Five protons and six neutrons in the 0g9/2 shell with an attraction in J = 9 pairs alone: bounds on the lowest I = 1/2, T = 1/2 level

Five protons and six neutrons occupy one j = 9/2 orbit, a finite basis of 20 states. In MeV,
H = −n₉,
where n_J counts the pairs of angular momentum J = 0, …, 9 (isospin 1 for even J, 0 for odd). The lowest level thus has as many J = 9 pairs as its quantum numbers permit. Bound E, the lowest of the 30 levels with total spin I = 1/2 and isospin T = 1/2.

Bounds are rounded outwards (lower ones down, upper ones up), and the certificate's collected terms down. Gaps and percentages come from the printed numbers.

⟨H⟩ depends only on the mean n_J ≥ 0, so minimizing it under any conditions that every state obeys bounds E from below. There are 11·10/2 = 55 pairs, so E ≥ 55·(−1) = −55. Written as a sum over pairs, T² fixes Y = n₀ + n₂ + n₄ + n₆ + n₈ at T(T + 1)/2 + 3·11·9/8 = 75/2. Likewise I² fixes X = 2 n₁ + 6 n₂ + 12 n₃ + 20 n₄ + 30 n₅ + 42 n₆ + 56 n₇ + 72 n₈ + 90 n₉ at I(I + 1) + 11·9·j(j + 1) = 3/4 + 9801/4 = 2451. These sum rules give −17.50, at n₄ = 699/22, n₆ = 63/11 and n₉ = 35/2.

The square of the rank-k multipole operator (k = 2, …, 9) can't be negative. Recoupled into pairs, it is G_k = 11 + 2 Σ R_k(J) n_J ≥ 0, with R_k(J) = −10(−1)^J{9/2 9/2 J; 9/2 9/2 k} (a 6j symbol). The isovector one (k ≥ 1) is G′_k = 33 + 2 (Σ_(J even) − 3 Σ_(J odd)) R_k(J) n_J ≥ 0. The nine holes form pairs too. In a channel of w = 2J + 1 (singlet) or 3(2J + 1) (triplet) states, reordering the operators counts h_J = n_J + w(1 − 2·11/20) ≥ 0 of them, so n₀ ≥ 3/10, n₁ ≥ 3/10, n₂ ≥ 3/2, n₃ ≥ 7/10, n₄ ≥ 27/10, n₅ ≥ 11/10, n₆ ≥ 39/10, n₇ ≥ 3/2, n₈ ≥ 51/10 and n₉ ≥ 19/10. The SO(5) quasi-spin Casimir gives n₀ = [(11 − v)(15 − v)/4 + t(t + 1) − 3/4]/10 at seniority v and reduced isospin t. State counting allows (v, t) = (3, 1/2), (5, 5/2), (5, 3/2), (5, 1/2) and (7, 3/2), with n₀ = 12/5, 23/10, 9/5, 3/2 and 11/10, and two more, down to 3/10, so n₀ ≤ 12/5.

Of these 28 inequalities the minimum violates 13. Each step imposes the violated one that raises the bound most. Only the closest runners-up are named, and bounds come from the unrounded minima.
1. G′₁ = 33 − (198 n₀ − 570 n₁ + 174 n₂ − 450 n₃ + 118 n₄ − 234 n₅ + 30 n₆ + 78 n₇ − 90 n₈ + 486 n₉)/99 is −92.5 there. Imposing G′₁ ≥ 0 gives E ≥ −11.00, at n₀ ≈ 17.38, n₁ ≈ 6.50, n₈ ≈ 20.12 and n₉ ≈ 11.00. In its place, n₇ ≥ 3/2 would give −16.00, n₅ ≥ 11/10 would give −16.40 and n₃ ≥ 7/10 would give −16.80.
2. Imposing n₇ ≥ 3/2 gives E ≥ −10.08, at n₀ ≈ 17.38, n₁ ≈ 5.93, n₇ = 3/2, n₈ ≈ 20.12 and n₉ ≈ 10.07. In its place, G′₂ (which was −9.8) would give −10.62, n₅ ≥ 11/10 would give −10.65 and n₃ ≥ 7/10 would give −10.92.
3. Imposing n₅ ≥ 11/10 gives E ≥ −9.73, at n₀ ≈ 17.38, n₁ ≈ 5.18, n₅ = 11/10, n₇ = 3/2, n₈ ≈ 20.12 and n₉ ≈ 9.72. In its place, n₃ ≥ 7/10 would give −10.00.
4. Imposing n₃ ≥ 7/10 gives E ≥ −9.65, at n₀ ≈ 17.38, n₁ ≈ 4.55, n₃ = 7/10, n₅ = 11/10, n₇ = 3/2, n₈ ≈ 20.12 and n₉ ≈ 9.65. In its place, n₂ ≥ 3/2 would give no gain.
5. Imposing n₂ ≥ 3/2 gains nothing, but moves the minimum to n₀ ≈ 16.01, n₁ ≈ 4.55, n₂ = 3/2, n₃ = 7/10, n₅ = 11/10, n₇ = 3/2, n₈ ≈ 19.99 and n₉ ≈ 9.65.
6. Imposing n₄ ≥ 27/10 gains nothing, but moves the minimum to n₀ ≈ 14.06, n₁ ≈ 4.55, n₂ = 3/2, n₃ = 7/10, n₄ = 27/10, n₅ = 11/10, n₇ = 3/2, n₈ ≈ 19.24 and n₉ ≈ 9.65.
7. Imposing n₆ ≥ 39/10 gains nothing, but moves the minimum to n₀ ≈ 12.43, n₁ ≈ 4.55, n₂ = 3/2, n₃ = 7/10, n₄ = 27/10, n₅ = 11/10, n₆ = 39/10, n₇ = 3/2, n₈ ≈ 16.97 and n₉ ≈ 9.65.
8. G′₂ = 33 + (66 n₀ − 174 n₁ + 43 n₂ − 69 n₃ + n₄ + 57 n₅ − 32 n₆ + 96 n₇ − 12 n₈ − 108 n₉)/33 is −0.83 there. Imposing G′₂ ≥ 0 gives E ≥ −9.62, at n₀ ≈ 12.433, n₁ ≈ 4.305, n₂ = 3/2, n₃ ≈ 0.9817, n₄ = 27/10, n₅ = 11/10, n₆ = 39/10, n₇ = 3/2, n₈ ≈ 16.967 and n₉ ≈ 9.613. In its place, G₃ (which was −29) would give no gain.
9. G₃ = 11 − (6006 n₀ + 4550 n₁ + 2093 n₂ − 555 n₃ − 2429 n₄ − 2709 n₅ − 1120 n₆ + 1568 n₇ + 2940 n₈ − 1764 n₉)/3003 is −28.4 there. Imposing G₃ ≥ 0 gives E ≥ −9.21, at n₁ ≈ 1.11, n₂ ≈ 11.75, n₃ ≈ 4.59, n₄ ≈ 6.91, n₅ = 11/10, n₆ = 39/10, n₇ = 3/2, n₈ ≈ 14.94 and n₉ ≈ 9.20. In its place, G₉ (which was −8.6) would give −9.32.
10. G₄ = 11 + (2574 n₀ + 1534 n₁ + 39 n₂ − 1041 n₃ − 1051 n₄ − 51 n₅ + 984 n₆ + 664 n₇ − 1116 n₈ + 324 n₉)/1287 is −3.60 there. Imposing G₄ ≥ 0 gives E ≥ −9.19, at n₀ ≈ 2.874, n₁ ≈ 0.9542, n₂ ≈ 6.822, n₃ ≈ 4.762, n₄ ≈ 9.180, n₅ = 11/10, n₆ = 39/10, n₇ = 3/2, n₈ ≈ 14.724 and n₉ ≈ 9.183. In its place, n₀ ≥ 3/10 would give −9.21.
11. G₉ = 11 − (92378 n₀ − 75582 n₁ + 50388 n₂ − 27132 n₃ + 11628 n₄ − 3876 n₅ + 969 n₆ − 171 n₇ + 19 n₈ − n₉)/46189 is −0.13 there. Imposing G₉ ≥ 0 gives E ≥ −9.18, at n₀ ≈ 2.74, n₁ ≈ 1.04, n₂ ≈ 7.02, n₃ ≈ 4.61, n₄ ≈ 9.12, n₅ ≈ 1.18, n₆ = 39/10, n₇ = 3/2, n₈ ≈ 14.72 and n₉ ≈ 9.18. In its place, n₀ ≤ 12/5 would give −9.18.
12. Imposing n₀ ≤ 12/5 gains nothing, but moves the minimum to n₀ = 12/5, n₁ ≈ 0.962, n₂ ≈ 7.72, n₃ ≈ 4.73, n₄ ≈ 8.51, n₅ ≈ 1.13, n₆ ≈ 4.24, n₇ = 3/2, n₈ ≈ 14.64 and n₉ ≈ 9.18.
Now all 28 hold, and n₅ ≥ 11/10, n₃ ≥ 7/10, n₂ ≥ 3/2, n₄ ≥ 27/10 and n₆ ≥ 39/10 are no longer tight. For a certificate, subtract the conditions with rounded multipliers, collect terms, and give all 55 pairs the lowest coefficient:
H ≥ H − 0.08025 G′₁ − 0.2714 h₇ − 0.05481 G′₂ − 0.02192 G₃ − 0.02036 G₄ − 0.0484 G₉ − 0.3896 (Y − 75/2) + 0.002288 (X − 2451)
≥ 3.9547 − 0.2388 n₀ − 0.2388 n₁ − 0.2388 n₂ − 0.2388 n₃ − 0.2388 n₄ − 0.2388 n₅ − 0.2388 n₆ − 0.2388 n₇ − 0.2388 n₈ − 0.2388 n₉
≥ 3.9547 − 55·0.2388 ≥ −9.18.
Leaving out one group at a time, the linear program falls to −12.90 without the G′_k, to −9.55 without the hole pairs, to −9.31 without the odd-rank G_k and to −9.21 without the even-rank G_k, and can spare seniority.

Trial states in this sector bound E from above. One of greatest G₂, with n_J ≈ 1.59, 1.32, 5.69, 2.79, 9.25, 2.75, 7.94, 3.43, 13.03, 7.22, gives E ≤ −7.21. The best I = 1/2, T = 1/2 vector in 3,067 determinants (2 s), with n_J ≈ 1.45, 1.29, 5.73, 2.49, 9.08, 3.10, 8.86, 3.19, 12.38, 7.41, gives E ≤ −7.41. The best vector's excess of 1.77 MeV over −9.18 comes from the certificate's terms (multiplier times value in the unrounded state), led by 0.05481·8.91 for G′₂ (28%), 0.2714·1.69 for h₇ (26%), 0.08025·4.98 for G′₁ (23%), 0.0484·3.22 for G₉ (9%) and 0.02192·6.61 for G₃ (8%).

For O of the form a†a†a† (T1) or a†a†a (T2), the three-body terms of O†O + OO† ≥ 0 cancel, which leaves 49 matrix conditions on the n_J, of size ≤ 10. Step 12 violates 32, above all T2 at rank 5/2 and isospin 1/2. That one implies 20 n₀ + 27 n₁ + 10 n₂ − 13 n₃ + 10 n₄ − 9 n₅ + 27 n₆ + 113 n₇ − 32 n₈ − 27 n₉ ≥ 0, where step 12 has −268, and this cut alone gives −8.88. With all 49, a minimum (uncertified) has n_J ≈ 2.40, 1.68, 6.05, 2.52, 8.59, 2.55, 6.94, 2.92, 13.52, 7.82.
conditions | E ≥ | gap | time
sum rules | −17.50 | 742% | <1 ms
linear program | −9.18 | 130% | 5 ms
+ T1 | −8.41 | 74% | 40 ms
+ T2 | −7.83 | 31% | 0.1 s
Gaps to the upper bound are shares of the 1.36 MeV of binding below −6.05, the mean energy of all T = 1/2 states. So −7.83 ≤ E ≤ −7.41 MeV, with the lower bound from the T2 row, whose own certificate isn't printed.

Adding ⟨H⟩ ≤ −7.41 and extremizing each n_J encloses its mean in the true lowest state.
J | linear program | + T1, T2
0 | 0.30 to 2.40 | 0.38 to 2.40
1 | 0.30 to 3.81 | 0.55 to 2.71
2 | 1.50 to 11.82 | 3.40 to 8.82
3 | 0.70 to 7.00 | 1.22 to 4.31
4 | 2.70 to 16.53 | 5.46 to 12.47
5 | 1.10 to 7.59 | 1.52 to 5.01
6 | 3.90 to 21.52 | 6.09 to 12.48
7 | 1.50 to 5.15 | 2.15 to 4.05
8 | 5.56 to 16.18 | 11.03 to 13.93
9 | 7.41 to 9.18 | 7.41 to 7.83
An average state of this isospin has n₉ = 133/22, so the lowest one has at least 1.2 times as many J = 9 pairs.